Extended Bose–Hubbard model on the triangular tube at fixed chemical potential: moment bootstrap

Each site of the infinite triangular tube (three legs, joined by a triangle of rungs at every step) holds any number of bosons, n = b†b. A site has 2 leg bonds and 2 rung bonds.
H = −Σ_leg (b_i†b_j + h.c.) − 2 Σ_rung (b_i†b_j + h.c.) + (2/3) Σ_leg n_i n_j + (4/3) Σ_rung n_i n_j + 6 Σ n_i(n_i − 1) − 5 Σ n_i.
Bound e, the lowest energy per site over all particle numbers.

Bounds and proved ranges are rounded outwards (lower ends down, upper ends up). Gaps come from the rounded bounds.

For a first lower bound, dropping (b_i − b_j)†(b_i − b_j) ≥ 0 and n_i n_j ≥ 0 from every bond leaves 6n(n − 1) − 11n on each site. For n = 0, 1, 2, … this convex function starts 0, −11, −10, 3, so e ≥ −11.

Trial states give the upper bounds −5.334 from a mean-field product with ⟨n⟩ = 0.91 and |⟨b⟩| = 0.85; −5.607 from a product of clusters of 3 sites; −5.638, −5.712, −5.733 and −5.736 from matrix-product states of bond dimension 2, 4, 8 and 12.

The bootstrap works with the moments of a large periodic lattice's ground state, which stays a ground state when averaged over the space group, complex conjugation and the global phase. Let 1 be a neighbour of site 0 across a leg bond and 2 be a neighbour across a rung bond, and average over the choices. Then
e = −5⟨n⟩ + 6⟨b†²b²⟩ − 2⟨b₀†b₁⟩ − 4⟨b₀†b₂⟩ + (2/3)⟨n₀n₁⟩ + (4/3)⟨n₀n₂⟩.
Minimizing this under constraints that the ground state obeys gives a lower bound. For any operators O, the matrix ⟨O†O′⟩ is positive (positivity), and ⟨[H, O]⟩ = 0 (stationarity). As no O can lower the energy, the matrix G(O, O′) = ½⟨O†[H, O′] + O′†[H, O]⟩ is positive too (stability). For example,
G(b, b) = 5⟨n⟩ − 12⟨b†²b²⟩ + 2⟨b₀†b₁⟩ + 4⟨b₀†b₂⟩ − (4/3)⟨n₀n₁⟩ − (8/3)⟨n₀n₂⟩
G(b†, b†) = −5 + 23⟨n⟩ + 12⟨b†²b²⟩ − 2⟨b₀†b₁⟩ − 4⟨b₀†b₂⟩ + (4/3)⟨n₀n₁⟩ + (8/3)⟨n₀n₂⟩
G(n, n) = 2⟨b₀†b₁⟩ + 4⟨b₀†b₂⟩
G(b², b²) = −2⟨b†²b²⟩ − 24⟨b†³b³⟩ + 4⟨b₀†²b₀b₁⟩ + 8⟨b₀†²b₀b₂⟩ − (8/3)⟨b₀†²b₁†b₀²b₁⟩ − (16/3)⟨b₀†²b₂†b₀²b₂⟩
G(b†b², b†b²) = −7⟨b†²b²⟩ − 31⟨b†³b³⟩ − 12⟨b†⁴b⁴⟩ + 4⟨b₀†²b₀b₁⟩ + 8⟨b₀†²b₀b₂⟩ − (4/3)⟨b₀†²b₁†b₀²b₁⟩ − (8/3)⟨b₀†²b₂†b₀²b₂⟩ + 2⟨b₀†³b₀²b₁⟩ + 4⟨b₀†³b₀²b₂⟩ − (4/3)⟨b₀†³b₁†b₀³b₁⟩ − (8/3)⟨b₀†³b₂†b₀³b₂⟩
G(b†², b†²) = 4 + 168⟨n⟩ + 146⟨b†²b²⟩ + 24⟨b†³b³⟩ − 8⟨b₀†b₁⟩ − 16⟨b₀†b₂⟩ + (32/3)⟨n₀n₁⟩ + (64/3)⟨n₀n₂⟩ − 4⟨b₀†²b₀b₁⟩ − 8⟨b₀†²b₀b₂⟩ + (8/3)⟨b₀†²b₁†b₀²b₁⟩ + (16/3)⟨b₀†²b₂†b₀²b₂⟩
G(b, b†b²) = −7⟨b†²b²⟩ − 12⟨b†³b³⟩ + 2⟨b₀†²b₀b₁⟩ + 4⟨b₀†²b₀b₂⟩ − (4/3)⟨b₀†²b₁†b₀²b₁⟩ − (8/3)⟨b₀†²b₂†b₀²b₂⟩

The first rung is positivity for the operators 1, b₀², b₀³, and b, b† and n on site 0 and its 4 neighbours. Later rungs add stationarity and stability, which grow with the moments in use, and these groups of operators with their adjoints (not counting any that the first rung has):
hops (8 operators): b_i†b_j, n_j on bonds at site 0
far (48 operators): b within five steps
two-step (24 operators): b_i†b_k for two-step paths that contain site 0, other than the hops
cubics (42 operators): b_i, n_i b_i, n_i b_j, b_i†b_j² on the hops' bonds
pairs (17 operators): b_i², b_i b_j there
quartics (25 operators): b_i†²b_i², b_i†²b_i b_j, n_i n_j there
integers: ⟨O†(n₀ − m)(n₀ − m − 1)O′⟩ is positive, for m = 0…3 and O of degree 2 or less
Each dual certificate is checked in interval arithmetic. Its residual is controlled by a priori bounds ⟨b†ᵏbᵏ⟩ ≤ 2.0, 1.8, 1.3, 1.3, … for k = 1, 2, …, which follow from G(bᵏ, bᵏ) ≥ 0.

Each row keeps the earlier constraints. Where there was a choice, the first column shows the gap that each candidate would leave, and the best was taken. Gaps to −5.736 are relative to the size of the best trial state's hopping energy, which is 4.58.
gap if added | added | moments | largest matrix | e ≥ | gap | seconds (other candidates excluded)
– | first rung | 11 | 6 | −9.032 | 72% | 0.02
– | stationarity and stability | 27 | 6 | −9.032 | 72% | 0.02
hops 16%, far 72%, two-step 27%, cubics 16%, pairs 72%, quartics 71%, integers 71% | hops | 107 | 14 | −6.448 | 16% | 0.04
far 15%, two-step 12%, cubics 9.4%, pairs 11%, quartics 8.9%, integers 15% | quartics | 239 | 39 | −6.142 | 8.9% | 0.1
far 8.9%, two-step 6.2%, cubics 7.4%, pairs 8.3%, integers 8.1% | two-step | 303 | 63 | −6.018 | 6.2% | 0.2
far 6.1%, cubics 4.2%, pairs 4.9%, integers 5.0% | cubics | 655 | 63 | −5.929 | 4.2% | 0.8
far 3.1%, pairs 4.1%, integers 4.0% | far | 1413 | 63 | −5.876 | 3.1% | 5
pairs 2.9%, integers 2.8% | integers | 1427 | 63 | −5.865 | 2.8% | 5
– | pairs | 1427 | 63 | −5.864 | 2.8% | 5
The last rung has 107 stationarity equations. Its gap is 7.0% without stability, 4.6% without cubics, 4.5% without hops, 4.3% without two-step, 4.1% without quartics, 4.0% without far, 2.9% without integers and still 2.8% without stationarity or without pairs.

Some optimal moments of the first and last rungs follow. They are uncertified, and quantities at an optimum use their unrounded values. Extremizing a moment on the last rung, with the energy held below the best trial state's, proves a range for it. A dash marks a first-rung moment that isn't in e, or a range that wasn't calculated.
moment | first rung | last rung | proved range
⟨n⟩ | 1.06 | 0.93 | 0.84 to 1.02
⟨b†²b²⟩ | 0.07 | 0.31 | 0.21 to 0.42
⟨b₀†b₁⟩ | 1.06 | 0.71 | 0.54 to 0.82
⟨b₀†b₂⟩ | 1.062 | 0.799 | –
⟨n₀n₁⟩ | 1.129 | 0.817 | –
⟨b†³b³⟩ | – | 0.040 | –
At the last optimum, G(b, b†b²)² ≤ G(b, b) G(b†b², b†b²) reads 0.800² ≤ 2.45 × 1.49. The bounds leave open whether the density is exactly 1. In all, −5.864 ≤ e ≤ −5.736. Fitted to the last rung's moments, the operator A ≈ b₀ + 1.06n₀b₀ − 0.17 Σ_leg b_j − 0.54 Σ_rung b_j + 0.004n₀ Σ_leg b_j + 0.011n₀ Σ_rung b_j + 0.078 Σ_leg n_j b_j − 0.25 Σ_rung n_j b_j has ⟨A†A⟩ = 0.0013 before rounding, against 0.93 for its first term alone, so its square is a nearly tight constraint.

With stationarity, stability, hops, quartics and two-step added, at other chemical potentials:
coefficient of Σ n | e ≥ | trial state's e | ⟨n⟩
1 | −1.60 | −1.42 | 0.36 to 0.64
−2 | −3.53 | −3.26 | 0.54 to 0.86
−8 | −9.07 | −8.79 | 0.92 to 1.24
−11 | −12.72 | −12.43 | 1.12 to 1.44